5 + 10 unequal charges on the sphere S² with the Coulomb repulsion 1/r

15 classical particles lie on the unit sphere in ℝ³: 5 of kind A with charge q = 1 and 10 of kind B with charge q = 10. A pair at chord distance r has the energy qq′ times 1/r. Enclose the lowest total energy E₀.

Bounds are rounded outwards (lower ones down, upper ones up). Unless stated otherwise, gaps come from the printed bounds, and shares of the gap are rounded so that they add up.

With t = x·y = 1 − r²/2, two unit charges have f(t) = 1/(2 − 2t)^(1/2). The zonal polynomials of S² are P₁ = t, P₂ = (3t² − 1)/2, P₃ = (5t³ − 3t)/2, P₄ = (35t⁴ − 30t² + 3)/8, … By the addition theorem, Σ_ij z_i z_j P_k(t_ij) ≥ 0 for any weights z.

First take z = q. Then any h = Σ c_k P_k ≤ f with c₁, c₂, … ≥ 0 gives E₀ ≥ [11025c₀ − 1005h(1)]/2, as Σq = 105 and Σq² = 1005. That is the Delsarte–Yudin problem for M = 735/67 ≈ 10.97 equal particles. If their low multipoles vanished, a particle's partners would have Σ t^j = M⟨t^j⟩ − 1, with the uniform average ⟨t^j⟩, that is −1, 2.6567, −1, 1.194, −1, … The best h of degree m touches f at the nodes t of their Gauss or Radau rule, with weights w, and proves 502.5 Σ w f. The table uses the unrounded t and w.
m | t (w) | f(t) | lower bound
1 | −0.100 (9.97) | 0.6741 | 3377
2 | −1 (2.4), 0.185 (7.57) | 0.5000, 0.7831 | 3582
3 | −0.652 (4.56), 0.365 (5.41) | 0.5502, 0.8872 | 3672.3
4 | −1 (0.81), −0.491 (4.37), 0.408 (4.79) | 0.5000, 0.5792, 0.9188 | 3686.9

A single h touches f at the same t for all pairs, whatever their charges. Instead give pairs of the kinds a and b their own h_ab = c_ab + Σ G_k[a, b] P_k ≤ f. If the matrices G_k are positive semidefinite, each multipole term T_k = ½ Σ_ij q_i q_j G_k[a_i, a_j] P_k(t_ij) is nonnegative, and E is a constant plus Σ_pairs qq′(f − h_ab) + Σ T_k. A certificate of degree 4, checked in interval arithmetic, is
h_AA = 0.81274 + 0.698 P₁ + 0.5201 P₂ + 0.398 P₃ + 0.2631 P₄
h_AB = 0.85039 + 0.5964 P₁ + 0.3705 P₂ + 0.2041 P₃ + 0.0796 P₄
h_BB = 0.82619 + 0.5096 P₁ + 0.264 P₂ + 0.1047 P₃ + 0.0241 P₄
The G_k pass an exact positivity test, with determinants 7.8×10⁻⁶, 3.6×10⁻⁵, 1.4×10⁻⁵, 4.6×10⁻⁶. The constant is qq′c_ab for each pair, less ½q² Σ_k G_k[a, a] for each particle:
E₀ ≥ 10 × 0.81274 + 500 × 0.85039 + 4500 × 0.82619 − 2.5 × 1.8792 − 500 × 0.9024 = 3695.2794.

Semidefinite programs give the best certificates. The middle columns are the dual optimum's nearest shell with at least 0.05 partners, as t (partners), and are uncertified.
degree | A around A | A around B | B around B | lower bound | seconds
1 | 0.073 (4) | −0.015 (5) | −0.11 (9) | 3378 | 0.08
2 | 0.43 (4) | 0.311 (3.7) | 0.169 (6.86) | 3584 | 0.1
4 | 0.805 (3.81) | 0.63 (1.81) | 0.372 (4.57) | 3695.75 | 0.2
5 | 0.885 (1.27) | 0.659 (1.83) | 0.37 (4.55) | 3698.51 | 0.3
6 | 0.89 (0.9) | 0.663 (1.85) | 0.369 (4.55) | 3698.57 | 0.3
10 | 0.207 (2.11) | 0.689 (1.77) | 0.374 (4.4) | 3700.53 | 0.5
18 | 0.171 (2.14) | 0.689 (1.76) | 0.375 (4.38) | 3700.62 | 0.98

The best of 800 numerical descents (point group Cs) has its nearest pairs in these ranges (up to four in a row).
pairs | t (partners) | energy of all such pairs
A around A | 0.91 (0.4), 0.32 (0.8), 0.2 to 0.17 (1.2), 0.04 (0.8) | 8.872
A around B | 0.73 to 0.65 (1.6), 0.57 (0.2), 0.34 (0.2), −0.08 (0.2) | 417.921
B around B | 0.45 to 0.33 (4), 0.06 to 0.02 (0.4), −0.15 (0.8), −0.35 (0.2) | 3276.110
So 3700.62 ≤ E₀ ≤ 3702.91. Relative to the correlation energy (the 1307 saved over random positions), the gap is 1.2% with a single h of degree 4, and with matrices 25% at degree 1, 9.1% at 2, 0.55% at 4, 0.34% at 5, 0.33% at 6, 0.18% at 10 and 0.18% at 18.

From unrounded values, the last gap comes from f − h on BB pairs (26%), f − h on AB pairs (11%), T₇ (11%), T₅ (10%) and other terms, each no larger (42% in all). In the degree-18 certificate, the top eigenvectors of G₁, G₂, …, times the charges, weight a B 8.11, 6.57, 4.65, 2.62, 0.73, −0.22, −1.56, −1.75 times as much as an A, against the charge ratio 10.